Local energies of the spin-½ Heisenberg ladder with staggered dimerization

Each cell n ∈ ℤ has spins aₙ and bₙ of length ½ (ħ = 1), and

H = Σₙ [bₙ·aₙ₊₁ + 2 aₙ·bₙ₊₁ − 0.5 aₙ·bₙ].

Bound the ground-state energy per cell, e, by Barta's inequality with Jastrow functions.

Bounds are rounded outwards (lower ones down, upper ones and ⟨H⟩ up). Gaps come from the printed bounds.

Turning a₁, b₁, a₃, b₃, … by π about z leaves no positive off-diagonal element. The ground state is then nonnegative, so for any ψ > 0, e is an average of the local energy Hψ/ψ per cell over configurations, and at least its minimum. A pattern lists the sites in the order a₁, b₁, a₂, … and repeats.

For ψ = 1 the local energy is 0.625 on ↑↑, −2.375 on ↑↓, −0.875 on ↑↑↑↓, −0.375 on ↑↑↑↑↑↓, −1.375 on ↑↑↑↑↓↓ and −41/24 on ↑↑↑↓↓↓, and a search of all patterns finds nothing lower than −2.375.

For ψ = Πₙ u^(2 aᶻₙbᶻₙ) v^(2 (aᶻₙaᶻₙ₊₁ + bᶻₙbᶻₙ₊₁)) w^(2 bᶻₙaᶻₙ₊₁), lowering bᶻₙ and raising aᶻₙ₊₁ multiplies ψ by u^(−2aᶻₙ + 2bᶻₙ₊₁) v^(−2bᶻₙ₋₁ + 2aᶻₙ − 2bᶻₙ₊₁ + 2aᶻₙ₊₂); lowering aᶻₙ and raising bᶻₙ₊₁, by u^(−2bᶻₙ + 2aᶻₙ₊₁) v^(−2aᶻₙ₋₁ + 2bᶻₙ − 2aᶻₙ₊₁ + 2bᶻₙ₊₂) w^(−2bᶻₙ₋₁ + 2aᶻₙ₊₂); lowering aᶻₙ and raising bᶻₙ, by v^(−2aᶻₙ₋₁ + 2bᶻₙ₋₁ − 2aᶻₙ₊₁ + 2bᶻₙ₊₁) w^(−2bᶻₙ₋₁ + 2aᶻₙ₊₁) (with the values before the move).

pattern | local energy | at u = 11/9, v = 12/11, w = 13/16
↑↑ | 0.625 | 0.6250
↑↓ | −0.625 − 0.25v⁻⁴w² − 0.5u²v⁻⁴ − u²v⁻⁴w² | −1.9652
↑↑↑↓ | −0.375 − 0.5w² | −0.7051
↑↑↓↓ | −0.875 − 0.5u⁻²v⁴ − u⁻²v⁴w² | −1.97494
↑↑↑↓↓↓↓↑ | −0.25 − 1.125w⁻² | −1.9541
↑↑↓↓↓↑↓↑ | −0.5 − 0.125(u⁻² + v⁻² + u²) − 0.25(u⁻²v⁴w⁻² + u²v⁻⁴w⁻²) − 0.5w² | −1.9640

Each piece of the local energy depends on at most eight consecutive spins, so a configuration is a path through overlapping words, and the lowest is a cycle. The table shows a few, including the lowest from a search of them all, the pattern ↑↑↓↓, so e ≥ −1.9750.

A matrix-product state of bond dimension 32 gives e ≤ −1.570. Each row below optimizes one factor for every product of z components of its type and of even degree. Distances count places in the order above. The factors printed above were simplified, so a row of the same type can do better. A gap is the distance to −1.570 as a fraction of |e| ≈ 1.570.

products | factors | e ≥ | gap | some lowest patterns | ⟨H⟩ in ψ | time
pairs, distance ≤ 1 | 2 | −1.982 | 26% | ↑↓, ↓↑, ↑↑↓↓ | −0.952 | 0.01 s
pairs, distance ≤ 2 | 4 | −1.967 | 25% | ↑↓, ↓↑, ↑↑↓↓ | −0.905 | 0.01 s
pairs, distance ≤ 3 | 6 | −1.669 | 6.3% | ↑↓, ↓↑, ↑↑↓↓ | −1.347 | 0.02 s
pairs, distance ≤ 4 | 8 | −1.658 | 5.6% | ↑↓, ↓↑, ↑↑↓↓ | −1.406 | 0.07 s
pairs, distance ≤ 5 | 10 | −1.635 | 4.1% | ↑↓, ↓↑, ↑↓↓↑ | −1.419 | 0.3 s
degree ≤ 4, distance ≤ 3 | 8 | −1.669 | 6.3% | ↑↓, ↓↑, ↑↑↓↓ | −1.351 | 0.03 s
degree ≤ 4, distance ≤ 4 | 16 | −1.654 | 5.4% | ↑↓, ↓↑, ↑↑↓↓ | −1.428 | 0.1 s

So local energies and that state give −1.635 ≤ e ≤ −1.570. The lower bound comes from the optimized factors of the row “pairs, distance ≤ 5”, by a separate certificate that is not printed. For comparison, locally translation-invariant density matrices on ten spins give e ≥ −1.584 (0.3 s), a gap of 0.014, which is 4.6 times narrower than the 0.065 of local energies. Altogether, with those density matrices, −1.584 ≤ e ≤ −1.570.